An electron in a disc with a magnetic field and a Neumann wall: Temple and Lehmann bounds

In effective atomic units, H = ½(−i∇ + A)² acts in the 2D continuum region r < 2, with ∂ψ/∂r = 0 at r = 2. The vector potential A_φ = r describes a uniform field B = 2. States go as e^(imφ). Enclose E, the lowest level with m = 0. Levels are counted within that sector.

Bounds, including intermediate ones, are rounded outwards (lower ones down, upper ones up). Gaps and percentages come from the printed numbers.

If E < ρ ≤ E₂, the second level, then (H − E)(H − ρ) ≥ 0. That gives Temple's E ≥ ⟨H⟩ − variance/(ρ − ⟨H⟩) whenever ⟨H⟩ < ρ. Here ½(m/r + A_φ)² = ½r². Since ½r² ≥ 0, and the second level without it is at least 1.835, E₂ ≥ 1.835. Rounding down, take ρ = 1.8.

Put r = 2x and write the radial function as f(x). On 0 < x < 1,
  Hf = [−x f″ − f′ + 16x³ f]/(8x).
The measure is x dx, and f needs f′(1) = 0. The first three basis functions are
  f₁ = 1,  Hf₁ = 2x²
  f₂ = 2x² − x⁴,  Hf₂ = −1 + 2x² + 4x⁴ − 2x⁶
  f₃ = 3x⁴ − 2x⁶,  Hf₃ = −6x² + 9x⁴ + 6x⁶ − 4x⁸
i, j | ⟨fᵢ, fⱼ⟩ | ⟨fᵢ, Hfⱼ⟩ | ⟨Hfᵢ, Hfⱼ⟩
1, 1 | 1/2 | 1/2 | 2/3
1, 2 | 1/3 | 5/12 | 23/30
2, 2 | 4/15 | 9/20 | 38/35
1, 3 | 1/4 | 7/20 | 47/60
2, 3 | 13/60 | 44/105 | 37/30
3, 3 | 13/70 | 61/140 | 541/315

Alone, f₁ has ⟨H⟩ = 1 ≈ 1.000 and variance 0.3333. Subtracting 0.3333/0.8 ≈ 0.417 gives E ≥ 0.583.
The 2×2 secular equation 16ε² − 58ε + 37 = 0 has roots 0.82627 and 2.7988 (rounded up), so E ≤ 0.82627. Lehmann's vector, which maximizes the Temple bound, is near
  f = 7f₁ − 4f₂ = 7 − 8x² + 4x⁴,
  Hf = 4 + 6x² − 16x⁴ + 8x⁶,
with ⟨H⟩ = 251/303 ≈ 0.82838 and variance 0.01722. Subtracting 0.01722/0.9716 ≈ 0.01772 gives E ≥ 0.8106.
The 3×3 secular equation 350ε³ − 3955ε² + 10252ε − 5954 = 0 has roots 0.82308, 2.6359 and 7.8411 (rounded up), so E ≤ 0.82308. Lehmann's vector is near
  f = 8f₁ − 6f₂ + f₃ = 8 − 12x² + 9x⁴ − 2x⁶,
  Hf = 6 − 2x² − 15x⁴ + 18x⁶ − 4x⁸,
with ⟨H⟩ = 1289/1566 ≈ 0.823116 and variance 0.002202. Subtracting 0.002202/0.9769 ≈ 0.002254 gives E ≥ 0.82086.

More polynomials close the gap, which is given relative to Δ = E₂ − E ≈ 1.80:
functions | Ritz upper | Temple with Ritz's vector | Lehmann lower | gap/Δ | seconds
1 | 1.01 | 0.58 | 0.58 | 0.24 | 0.002
2 | 0.827 | 0.804 | 0.811 | 0.0089 | 0.002
3 | 0.8231 | 0.8203 | 0.8210 | 0.0012 | 0.003
4 | 0.822926 | 0.822879 | 0.822892 | 1.9e-5 | 0.004
6 | 0.8229239838 | 0.8229239750 | 0.8229239785 | 2.9e-9 | 0.007

The lower bound that each floor gives, with three functions (the last is min Hψ/ψ for a polynomial with one node):
floor | ρ | Lehmann
potential's minimum | 1.835 | 0.82112
local energy | 2.62 | 0.82280
At ρ = 1.8, raising the lower bound from 0.8210 to 0.8229239785 closes 92% of the 3-function gap.

Local-energy bounds on the same level as the outer wall moves:
outer wall's r | lower | upper
1.4 | 0.4698 | 0.4699
1.8 | 0.7161 | 0.7162
2 | 0.8229 | 0.8230
2.6 | 0.9805 | 0.9806
Enlarging the cavity from 1.4 to 1.8 raises the level, which couldn't happen with ψ = 0 on that wall.